A correlation in the repulsive lattice gas on the pyrochlore lattice

The infinite pyrochlore lattice has sites A, B, C and D in each cell (x,y,z). The bonds are A–B, A–B(−1,0,0), A–C, A–C(0,−1,0), A–D, A–D(0,0,−1), B–C, B–C(1,−1,0), B–D, B–D(1,0,−1), C–D, C–D(0,1,−1) and their translates, where a bare letter means cell 0. Each site holds n = 0 or 1 particles. The Boltzmann weight has a factor (2/3)^(nᵢnⱼ) for each bond and 2^nᵢ for each site. Bound ⟨nᵢnⱼ⟩ on sites A and B(−1,0,0), averaged over the lattice's symmetries, in any periodic Gibbs state.

Bounds are rounded outwards (lower ones down, upper ones up), and the gaps between them come from the printed numbers.

Averaging over lattice symmetries keeps a state Gibbs. In a Gibbs state any finite set of free sites has Boltzmann probabilities given its boundary (the Dobrushin–Lanford–Ruelle equations), but the boundary's distribution is unknown. So any quantity's average lies between its least and greatest conditional mean, and terms that average to zero by symmetry may be added to it first. The tables give these conditional means, with one boundary state for each distinct row of means, and in each ⟨X⟩ is the wanted average.

Let site 0 = A be free, with the boundary 1 = B, 2 = B(−1,0,0), 3 = C, 4 = C(0,−1,0), 5 = D, 6 = D(0,0,−1). Take X = (n₀n₁ + n₀n₂ + n₀n₃ + n₀n₄ + n₀n₅ + n₀n₆)/6, Y = n₀, V = (n₁ + n₂ + n₃ + n₄ + n₅ + n₆)/6 and W = (n₁n₃ + n₁n₅ + n₂n₄ + n₂n₆ + n₃n₅ + n₄n₆)/6. By symmetry ⟨Y⟩ = ⟨V⟩ and ⟨X⟩ = ⟨W⟩.
boundary | odds 0:1 | X | Y | V | W | X + (13/60)(Y − V) − (11/41)(X − W) | X + (1/9)(Y − V)
000000 | 1:2 | 0 | 2/3 | 0 | 0 | 13/90 | 0.074
000001 | 3:4 | 2/21 | 4/7 | 1/6 | 0 | 0.157 | 0.140
000011 | 9:8 | 8/51 | 8/17 | 1/3 | 0 | 0.145 | 79/459
000101 | 9:8 | 8/51 | 8/17 | 1/3 | 1/6 | 0.189 | 79/459
000111 | 27:16 | 8/43 | 16/43 | 1/2 | 1/6 | 0.153 | 0.172
001111 | 81:32 | 64/339 | 32/113 | 2/3 | 1/3 | 0.1445 | 0.146
010101 | 27:16 | 8/43 | 16/43 | 1/2 | 1/2 | 0.243 | 0.172
010111 | 81:32 | 64/339 | 32/113 | 2/3 | 1/2 | 0.189 | 0.146
011111 | 243:64 | 160/921 | 64/307 | 5/6 | 2/3 | 0.171 | 0.104
111111 | 729:128 | 128/857 | 128/857 | 1 | 1 | 0.193 | 0.055
X + (13/60)(Y − V) − (11/41)(X − W) is least at 000000, so ⟨X⟩ ≥ 13/90. X + (1/9)(Y − V) is greatest at 000011 and 000101, so ⟨X⟩ ≤ 79/459.

Using every such identity gives a linear program for the boundary states' probabilities. Each row below adds one set of free sites, which replaces any that it contains. Gaps are relative to |⟨nᵢnⱼ⟩|, which is 0.159 at the last row's midpoint.
region added | unknowns | ⟨nᵢnⱼ⟩ ≥ | ⟨nᵢnⱼ⟩ ≤ | gap | time
each single site | 13 | 0.146 | 0.172 | 16% | 0.01 s
B(−1,0,0), A | 84 | 0.1555 | 0.1616 | 3.8% | 0.03 s
C(0,−1,0), B(−1,0,0), A | 208 | 0.1565 | 0.1616 | 3.2% | 0.08 s
A, B, A(1,0,0) | 496 | 0.1566 | 0.1601 | 2.2% | 0.3 s
D(0,0,−1), C(0,−1,0), B(−1,0,0), A | 506 | 0.1569 | 0.1601 | 2.0% | 0.3 s

In row 3, the range is [0.0486, 0.2900] from one region and its own symmetries alone, [0.1522, 0.1872] with identities between single sites and [0.1563, 0.1617] with those between pairs. With the weight (2/3)^(nᵢnⱼ) changed to w^(nᵢnⱼ), row 3 gives [0.0483, 0.0562] at w = 1/3, [0.0899, 0.0969] at w = 1/2, [0.2412, 0.2437] at w = 4/5 and [0.3061, 0.3072] at w = 7/8.